Six spin-½ electrons on Haldane's sphere at 2l = 12 with softened Coulomb repulsion in the n = 1 level, total spin 0

N = 6 spin-½ electrons share the 13 orbitals of one Landau level on a sphere, a finite shell with l = 6. That is the value 2l = (5/2) N − 3 of Halperin's singlet ν = 2/5 state. With n_m the number of pairs of angular momentum 2l − m (spin triplets for odd m, singlets otherwise), and Haldane's pseudopotentials V_m as coefficients,
H = 0.3574 n₀ + 0.3306 n₁ + 0.3099 n₂ + 0.2915 n₃ + 0.2757 n₄ + 0.2628 n₅ + 0.2523 n₆ + 0.244 n₇ + 0.2375 n₈ + 0.2326 n₉ + 0.2291 n₁₀ + 0.2269 n₁₁ + 0.2257 n₁₂.
These are the rounded values for 1/√(r² + 4) (in units of e²/εℓ) in the n = 1 Landau level, with r the chord in magnetic lengths ℓ and radius √5. There is no neutralizing background. Bound the lowest energy E with total spin S = 0.

Bounds are rounded outwards (lower ones down, upper ones up), and the certificate's constant down. Gaps come from the printed numbers.

The 13 numbers n_m ≥ 0 sum to 15, of which S(S + 1)/2 + 3N(N − 2)/8 = 9 are triplets. Spread evenly over the pair states they give 4.3222, the mean energy of all 26,026 states with S = S_z = 0. The best S = 0 vector in 3,796 occupation states (0.4 s) gives E ≤ 4.1111. Gaps to the upper bound are given as shares of the 0.2111 gained below that mean.

Minimizing ⟨H⟩ over mean n_m, under conditions that every state obeys, bounds E from below. The rank-k density multipole has the square G_k = 6 + 2 Σ R_k(m) n_m ≥ 0, where the 6j symbol in R_k(m) = 13(−1)^m{6 6 12−m; 6 6 k} makes it a polynomial in x = (12 − m)(13 − m)/84 − 1: R₁ = x, R₂ = (84 x² + x − 28)/55. The spin density gives G′_k = 18 + 2 (Σ_triplet − 3 Σ_singlet) R_k n_m ≥ 0.
With G₁ alone, the minimum 4.0801 has n₃ = 36/17, n₄ = 6 and n₅ = 117/17, where R₁ ≈ 0.071, −0.143, −0.333 and G₁ = 0.
With G₁ and G₂ alone, the minimum 4.1022 has n₁ ≈ 3.14, n₄ ≈ 0.454, n₅ ≈ 5.86 and n₆ ≈ 5.55, where R₂ ≈ 0, −0.481, −0.345, −0.136 and G₁ = G₂ = 0.
With G₁, …, G₅ alone, the minimum 4.1031 has n₁ ≈ 2.82, n₄ = 87/26, n₅ ≈ 3.76, n₆ = 69/26 and n₇ ≈ 2.42, where R₅ ≈ −0.370, −0.178, −0.377, −0.172, 0.211 and G₁ = G₂ = G₅ = 0.
Each row gives the bound, and the multipole that its minimum violates most (relative to its constant term), both from unrounded n_m.
conditions | E ≥ | gap | worst multipole | time
G_k, k ≤ 1 | 4.0801 | 15% | G₂ = −6.6 | 1 ms
G_k, k ≤ 2 | 4.1022 | 4.2% | G₅ = −2.8 | 2 ms
G_k, k ≤ 3 | 4.1022 | 4.2% | G₅ = −2.8 | 2 ms
G_k, k ≤ 4 | 4.1022 | 4.2% | G₅ = −2.8 | 2 ms
G_k, k ≤ 5 | 4.1031 | 3.8% | all ≥ 0 | 2 ms
all G_k, G′_k | 4.1031 | 3.8% | all ≥ 0 | 10 ms
Onsager's choice, subtracting the potential's own multipole expansion, gives 4.0999 (gap 5.3%).

A rounded certificate for the full linear program subtracts
0.0361 G₁ + 0.0035 G₂ + 0.0003 G₅
from H, leaving the constant −0.239400 and pair energies ≥ 0.289458. So E ≥ 15·0.289458 − 0.239400 ≥ 4.1024. The best trial state's excess of 0.0087 over that sits, by unrounded values, in G₂ (45%), G₅ (18%), n₁₁ (8%), n₉ (7%), n₂ (6%) and n₃ (6%), with the other 10% in smaller terms. The unrounded certificate, which isn't printed, proves the stronger 4.1031.

For cubic O, O†O + OO† has no three-body part, so it constrains the n_m too. Its positivity for O = a†a†a† (T1: 30 blocks up to 4×4, 60 ms) leaves the bound as it is. Adding O = a†a†a (T2: 36 blocks up to 13×13, 0.1 s) gives 4.1072 (gap 1.8%). In all, 4.1072 ≤ E ≤ 4.1111, with the lower bound from the run with T2, whose own certificate isn't printed.

The mean n_m for m ≤ 9 at each optimum, and the structure factor from all the unrounded n_m (uncertified):
m | x | spread evenly | linear program | + T1, T2 | best trial
0 | 0.86 | 1.65 | 0 | 0.00 | 0.01
1 | 0.57 | 2.65 | 2.82 | 2.60 | 1.58
2 | 0.31 | 1.38 | 0 | 0.00 | 1.39
3 | 0.07 | 2.19 | 0 | 1.22 | 2.22
4 | −0.14 | 1.12 | 3.35 | 3.16 | 2.78
5 | −0.33 | 1.73 | 3.76 | 3.39 | 2.21
6 | −0.50 | 0.86 | 2.65 | 1.57 | 1.14
7 | −0.64 | 1.27 | 2.42 | 1.58 | 1.72
8 | −0.76 | 0.59 | 0 | 1.01 | 0.44
9 | −0.86 | 0.81 | 0 | 0.22 | 0.91
G_k/6 for k = 1, …, 12, linear program: 0, 0, 2.02, 0.42, 0, 1.00, 1.06, 1.15, 1.21, 0.88, 0.81, 0.95.
+ T1, T2: 0.00, 0.12, 1.62, 0.70, 0.36, 0.64, 1.03, 1.15, 0.96, 0.83, 0.98, 1.06.
Best trial: 0.00, 0.19, 1.10, 1.06, 0.84, 0.83, 0.96, 1.07, 1.06, 0.92, 0.83, 0.82.

The same conditions, spin by spin:
S | E ≥ | E ≤
0 | 4.1072 | 4.1111
1 | 4.1072 | 4.1131
2 | 4.1072 | 4.1136
3 | 4.1081 | 4.1144
No spin is excluded for the ground state. A Zeeman term −B S_z forces S = 3 when B > 0.0072.